Temple's bound for H₇⁶⁺ as a piece of the body-centred cubic lattice

Nuclei 1–7, each of charge 1, are fixed at (0,2,1), (1,1,0), (1,1,2), (1,3,2), (2,0,1), (2,2,3) and (3,1,2), in units of 3/√3. An electron in ℝ³, at distances r₁, …, r₇ from them, has H = −½Δ − 1/r₁ − … − 1/r₇ in atomic units. We enclose its ground energy E from a trial function's mean ⟨H⟩ and variance σ².

Bounds are rounded outwards (lower ones down, upper ones up), and gaps come from the printed numbers. Each basis's ⟨H⟩ and Eckart's numerator are rounded up, and ρ and Eckart's denominator down.

The point group C₃v makes the sites within {1,5,6} and {2,4,7} equivalent. The distances, which the sums use unrounded, are
site | to 1 | to 2 | to 3 | to 4 | to 5 | to 6 | to 7 | others' charge/distance, summed | ⟨H⟩ in its 1s orbital
1 | 0 | 3 | 3 | 3 | 4.90 | 4.90 | 5.74 | 1.58 | −2.07
2 | 3 | 0 | 3.46 | 4.90 | 3 | 5.74 | 4.90 | 1.54 | −2.03
3 | 3 | 3.46 | 0 | 3.46 | 3 | 3 | 3.46 | 1.87 | −2.35

The ground state has no node, so the group leaves it unchanged, and all trial functions below are invariant too. If ρ is at most the next level of that symmetry, then ⟨(H−E)(H−ρ)⟩ ≥ 0, so E ≥ ⟨H⟩ − σ²/(ρ − ⟨H⟩) once ⟨H⟩ < ρ. Birman–Schwinger with N Sturmian shells on each of the 7 sites and a bounded tail certifies these floors under the first three such levels:
N | lowest | second | third | time
2 | −4.51 | −4.50 | −4.50 | 40 ms
4 | −2.68 | −2.50 | −2.45 | 40 ms
6 | −2.51 | −2.14 | −1.95 | 70 ms
8 | −2.49 | −2.09 | −1.85 | 0.1 s
12 | −2.48 | −2.07 | −1.81 | 1.6 s
14 | −2.473 | −2.062 | −1.804 | 3.5 s
So take ρ = −2.07.

As a first trial function u, add up
3e^(−0.4rᵢ²) + 2e^(−2.5rᵢ²) for i = 1,5,6;
2e^(−0.4rᵢ²) + e^(−2.5rᵢ²) for i = 2,4,7;
e^(−0.08r₃²) + 10e^(−0.4r₃²) + 7e^(−2.5r₃²).
With T = −½Δ and V = T − H, normalized u has ⟨T⟩ = 0.405, ⟨V⟩ = 2.807, ‖Tu‖² = 0.670, 2⟨Tu,Vu⟩ = 3.344 and ⟨V²⟩ = 8.737. So ⟨H⟩ is in [−2.403, −2.402] and σ² = ‖Hu‖² − ⟨H⟩² ≈ 0.670 − 3.344 + 8.737 − 5.772, from unrounded integrals, is at most 0.291, which gives E ≥ −2.403 − 0.291/0.332 ≥ −3.28.

Now give each site Gaussians with exponents 0.02×2.5ʲ, j = 0–31 for s, 1–10 for p, 1–6 for d and 2–4 for f, and keep their combinations of that symmetry; the interval integrals take 28 s. Temple uses the Ritz vector, and Lehmann's bound is Temple's maximized over the basis, which grows in j or in angular momentum, whichever gives the smaller σ². The split is the percentage of σ² within 0.12 of a site, from 0.12 to 1.2, and beyond 1.2 (uncertified).
basis | size | ⟨H⟩ | σ² ≤ | split | Temple | Lehmann | its gap/(−E)
s, j≤3 | 12 | −2.371 | 0.322 | 30/50/20 | −3.45 | −3.35 | 40%
sp, j≤3 | 27 | −2.424 | 0.239 | 36/55/9 | −3.10 | −2.98 | 23%
sp, j≤6 | 51 | −2.468 | 0.173 | 85/14/1 | −2.91 | −2.78 | 13%
sp, j≤10 | 83 | −2.4699 | 0.0374 | 92/3/5 | −2.564 | −2.552 | 3.3%
sp, j≤15 | 98 | −2.4699 | 0.00634 | 58/13/29 | −2.486 | −2.485 | 0.61%
sp, j≤20 | 113 | −2.46994 | 0.00314 | 16/26/58 | −2.4778 | −2.4759 | 0.24%
spd, j≤20 | 155 | −2.47070 | 0.000666 | 56/14/30 | −2.4724 | −2.4722 | 0.061%
spd, j≤25 | 170 | −2.470707 | 0.000335 | 13/27/60 | −2.47155 | −2.47138 | 0.027%
spdf, j≤25 | 200 | −2.470753 | 8.91×10⁻⁵ | 45/20/35 | −2.47098 | −2.47094 | 0.0076%
spdf, j≤31 | 218 | −2.4707535 | 5.40×10⁻⁵ | 9/33/58 | −2.470889 | −2.470848 | 0.0038%
In the last row Temple's bound is 5.40×10⁻⁵/0.401 ≈ 0.00013 under ⟨H⟩, and beats the Sturmian floor −2.473.

Raising the top exponent from 191 to 18626 divides σ² by 5.9 and lifts Temple's bound by 0.078, while the unrounded ⟨H⟩ moves by 7×10⁻⁶. A missing cusp costs variance in proportion to (charge × ψ)² at the site. The best ψ has |ψ| = 0.13 at {1,5,6}, |ψ| = 0.10 at {2,4,7} and |ψ| = 0.44 at {3}, which, counting every site, predicts shares of 18%, 11% and 71%; within 0.12 of the sites, the row sp, j≤10 has 19%, 11% and 70%.

Leaving out some of the 218 functions moves the two unrounded bounds as follows:
left out | ⟨H⟩ rises by | Lehmann falls by
j>10 | 6.8×10⁻⁶ | 0.074
exponents up to 0.05 | 6.4×10⁻⁷ | 7.4×10⁻⁶
p | 0.0016 | 0.015
d | 0.00024 | 0.0018
f | 4.6×10⁻⁵ | 0.00044
those on {1,5,6} | 0.010 | 0.015
those on {2,4,7} | 0.0068 | 0.0052
those on {3} | 0.033 | 0.019

The second level's floor from N = 4, −2.50, is under E itself and can't serve as ρ. With ρ = −2.14 from N = 6, Temple's last gap would be 0.00016 in place of 0.00013. Ignoring symmetry, ρ couldn't exceed the first excited level, about −2.169 (uncertified), which would widen the gap at least 1.3-fold. Lehmann's method with two levels under ρ = −1.81 gives E ≥ −2.470811. Its floor for the second level of this symmetry, with the second Ritz value, puts that level in [−2.05683, −2.05669], which is [0.41392, 0.41413] above E. By Eckart's inequality, at most (⟨H⟩ − E)/(ρ − E) ≤ 5.8×10⁻⁵/0.400 ≤ 0.00015 of the last Ritz vector's squared norm lies outside the true state. Altogether −2.470811 ≤ E ≤ −2.4707535.